Handy–Bessis bounds for the potential 0.5/r + 0.25r⁶ (four dimensions, ℓ = 1)

A particle in four dimensions has H = p² + V(r), with V = 0.5/r + 0.25r⁶ and ħ = 2m = 1. Its angular momentum is ℓ = 1. Bound the lowest level of this sector, E₀.

Bounds, including derived ones, are rounded outwards (lower ones down, upper ones up). Widths and widening factors come from the printed numbers.

The reduced radial function u obeys −u″ + Uu = Eu, with U = 3.75r⁻² + 0.5r⁻¹ + 0.25r⁶, and vanishes at the origin like r^(5/2). The lowest state has no node, so μₜ = ∫rᵗ Gu dr, with G = r^(5/2), are the moments of a positive measure. For a test function Gh, (H − E)Gh = GR with
  R = −h″ − 5r⁻¹h′ + (0.25r⁶ + 0.5r⁻¹ − E)h.
At E = E₀, ∫GRu dr = 0. Taking h = rᵗ gives
  0.25μₜ₊₆ − Eμₜ + 0.5μₜ₋₁ − t(t + 4)μₜ₋₂ = 0
With μ₀ = 1, in terms of E, μ₁, μ₋₁, μ₂ and μ₃,
  μ₆ = 4E − 2μ₋₁
  μ₇ = −2 + 4Eμ₁ + 20μ₋₁
  μ₈ = 48 − 2μ₁ + 4Eμ₂
  μ₉ = 84μ₁ − 2μ₂ + 4Eμ₃

Their Hankel matrix must be positive, also when weighted by r⁻¹. For instance,
  μ₄μ₆ − μ₅² = 4Eμ₄ − 2μ₄μ₋₁ − μ₅² ≥ 0
  μ₅μ₇ − μ₆² = −16E² − 2μ₅ + 16Eμ₋₁ + 4Eμ₁μ₅ + 20μ₅μ₋₁ − 4μ₋₁² ≥ 0
Where that fails, some h has R > 0, which the integral above forbids at E₀. At E = 6.5,
  h = r² − 4.5r + 5.2
  h′ = 2r − 4.5
  h″ = 2
  R = 0.25r⁸ − 1.125r⁷ + 1.3r⁶ − 6.5r² + 29.75r − 48.05 + 25.1r⁻¹
R is positive for r > 0, with minimum 0.13 at r ≈ 1.21. As h > 0 too, the local energy E + R/h exceeds E, and E₀ > 6.5 (Barta).
At E = 8.7,
  h = r⁴ − 6.4r³ + 13r² − 6.5r − 3.85
  h′ = 4r³ − 19.2r² + 26r − 6.5
  h″ = 12r² − 38.4r + 26
  R = 0.25r¹⁰ − 1.6r⁹ + 3.25r⁸ − 1.625r⁷ − 0.9625r⁶ − 8.7r⁴ + 56.18r³ − 148.3r² + 197.45r − 125.755 + 30.575r⁻¹
R is positive for r > 0, with minimum 0.075 at r ≈ 1.62. Here h changes sign at r ≈ 2.08. Kept only where h < 0, so that hR < 0, the test function is a trial state of energy below E, so E₀ < 8.7.
The table has the best bounds found as more moments are used, each with an exactly checked h. Diagonalization guides the search for E. The interval's width is relative to the first excitation energy in this sector, E₁ − E₀ ≈ 9.80.

moments up to | matrix size | E₀ | width | seconds
r⁶ | 4 | ≥ 0.6 | — | 0.03
r⁸ | 5 | ≥ 6.9 | — | 0.03
r¹⁰ | 6 | [6.9, 8.51] | 0.16 | 0.04
r¹² | 7 | [8.02, 8.44] | 0.043 | 0.05
r¹⁴ | 8 | [8.02, 8.108] | 0.0090 | 0.05
r¹⁶ | 9 | [8.0878, 8.107] | 0.0020 | 0.05
r²⁰ | 11 | [8.09163, 8.09245] | 8.4×10⁻⁵ | 0.08
r²⁴ | 13 | [8.091929, 8.091972] | 4.4×10⁻⁶ | 0.1
r²⁸ | 15 | [8.0919519, 8.0919539] | 2.0×10⁻⁷ | 0.2

With moments up to r¹²: leaving out the matrix weighted by r⁻¹ widens the interval to [5.0, 9.8], by a factor of 11. Any positive factor may multiply both the measure and the test function, which changes the recursion. With moments up to r¹², and factors scaled to the diagonalized state's size:

factor | E₀ | width
exp(−r) | [7.83, 8.28] | 0.046
exp(−2r) | [7.78, 8.25] | 0.048
exp(−6r) | [7.3, 8.8] | 0.15
exp(−0.4r²) | [7.95, 8.130] | 0.018
exp(−r²) | [8.067, 8.20] | 0.014
exp(−2r²) | [8.048, 8.58] | 0.054

With the factor exp(−r²),
  R = −h″ + (4r − 5r⁻¹)h′ + (0.25r⁶ − 4r² + 12 + 0.5r⁻¹ − E)h
  0.25μₜ₊₆ − 4μₜ₊₂ + [4(t + 3) − E]μₜ + 0.5μₜ₋₁ − t(t + 4)μₜ₋₂ = 0
At E = 8.06,
  h = r⁶ − 6.7r⁵ + 17r⁴ − 22.5r³ + 17.86r² − 6.44r + 4.18
  h′ = 6r⁵ − 33.5r⁴ + 68r³ − 67.5r² + 35.72r − 6.44
  h″ = 30r⁴ − 134r³ + 204r² − 135r + 35.72
  R = 0.25r¹² − 1.675r¹¹ + 4.25r¹⁰ − 5.625r⁹ + 0.465r⁸ + 25.19r⁷ − 39.015r⁶ − 69.898r⁵ + 204.19r⁴ − 22.89r³ − 358.7216r² + 430.2964r − 201.0708 + 34.29r⁻¹
R is positive for r > 0, with minimum 0.021 at r ≈ 1.07. Also h > 0, so E₀ > 8.06.
At E = 8.26,
  h = r⁴ − 3r³ + 3r² − 2.4r − 1.3
  h′ = 4r³ − 9r² + 6r − 2.4
  h″ = 12r² − 18r + 6
  R = 0.25r¹⁰ − 0.75r⁹ + 0.75r⁸ − 0.6r⁷ − 4.325r⁶ + 12r⁵ + 7.74r⁴ − 37.12r³ + 6.92r² + 45.924r − 42.062 + 11.35r⁻¹
R is positive for r > 0, with minimum 0.054 at r ≈ 1.11. Here h changes sign at r ≈ 2.25, so E₀ < 8.26.

moments up to | E₀ with this factor | width | seconds
r⁶ | ≥ 6.1 | — | 0.03
r⁸ | [7.2, 9.8] | 0.27 | 0.05
r¹⁰ | [7.65, 8.22] | 0.058 | 0.06
r¹² | [8.067, 8.20] | 0.014 | 0.07
r¹⁴ | [8.078, 8.104] | 0.0027 | 0.08
r¹⁶ | [8.0882, 8.0936] | 5.5×10⁻⁴ | 0.1
r²⁰ | [8.09179, 8.092000] | 2.1×10⁻⁵ | 0.2
r²⁴ | [8.0919512, 8.091959] | 8.0×10⁻⁷ | 0.2
r²⁸ | [8.09195329, 8.09195358] | 3.0×10⁻⁸ | 0.3

E₀ is concave in the coefficient of r⁻¹ in V, with slope ⟨r⁻¹⟩. The same method gives E₀ ≥ 7.9165315 at 0.3 and E₀ ≥ 8.2667993 at 0.7. The chords to E₀ ≤ 8.09195358 at 0.5 put ⟨r⁻¹⟩ in [0.8742, 0.8772], and diagonalization gives 0.8757.

Let E* be the lowest level for ℓ = 2. With test functions r^(7/2) exp(−r²) h,
  R = −h″ + (4r − 7r⁻¹)h′ + (0.25r⁶ − 4r² + 16 + 0.5r⁻¹ − E)h
  0.25μₜ₊₆ − 4μₜ₊₂ + [4(t + 4) − E]μₜ + 0.5μₜ₋₁ − t(t + 6)μₜ₋₂ = 0
  μ₆ = −64 + 4E − 2μ₋₁ + 16μ₂
  μ₇ = −2 − 80μ₁ + 4Eμ₁ + 28μ₋₁ + 16μ₃
  μ₈ = 64 − 2μ₁ − 96μ₂ + 4Eμ₂ + 16μ₄
At E = 11.2,
  h = r⁴ − 7r³ + 16r² − 14r + 7.5
  h′ = 4r³ − 21r² + 32r − 14
  h″ = 12r² − 42r + 32
  R = 0.25r¹⁰ − 1.75r⁹ + 4r⁸ − 3.5r⁷ − 2.125r⁶ + 28r⁵ − 43.2r⁴ − 61.1r³ + 131.3r² + 73.8r − 227 + 101.75r⁻¹
R is positive for r > 0, with minimum 0.30 at r ≈ 1.53. Also h > 0, so E* > 11.2.
At E = 12.1,
  h = r⁴ − 3.4r² − 1.8r − 6
  h′ = 4r³ − 6.8r − 1.8
  h″ = 12r² − 6.8
  R = 0.25r¹⁰ − 0.85r⁸ − 0.45r⁷ − 5.5r⁶ + 33.5r⁴ + 7.7r³ − 56.46r² − 15.92r + 30.1 + 9.6r⁻¹
R is positive for r > 0, with minimum 0.25 at r ≈ 1.16. Here h changes sign at r ≈ 2.30, so E* < 12.1.
Moments up to r²⁸ put E* in [11.73985030, 11.73985056], and E* − E₀ in [3.64789672, 3.64789727].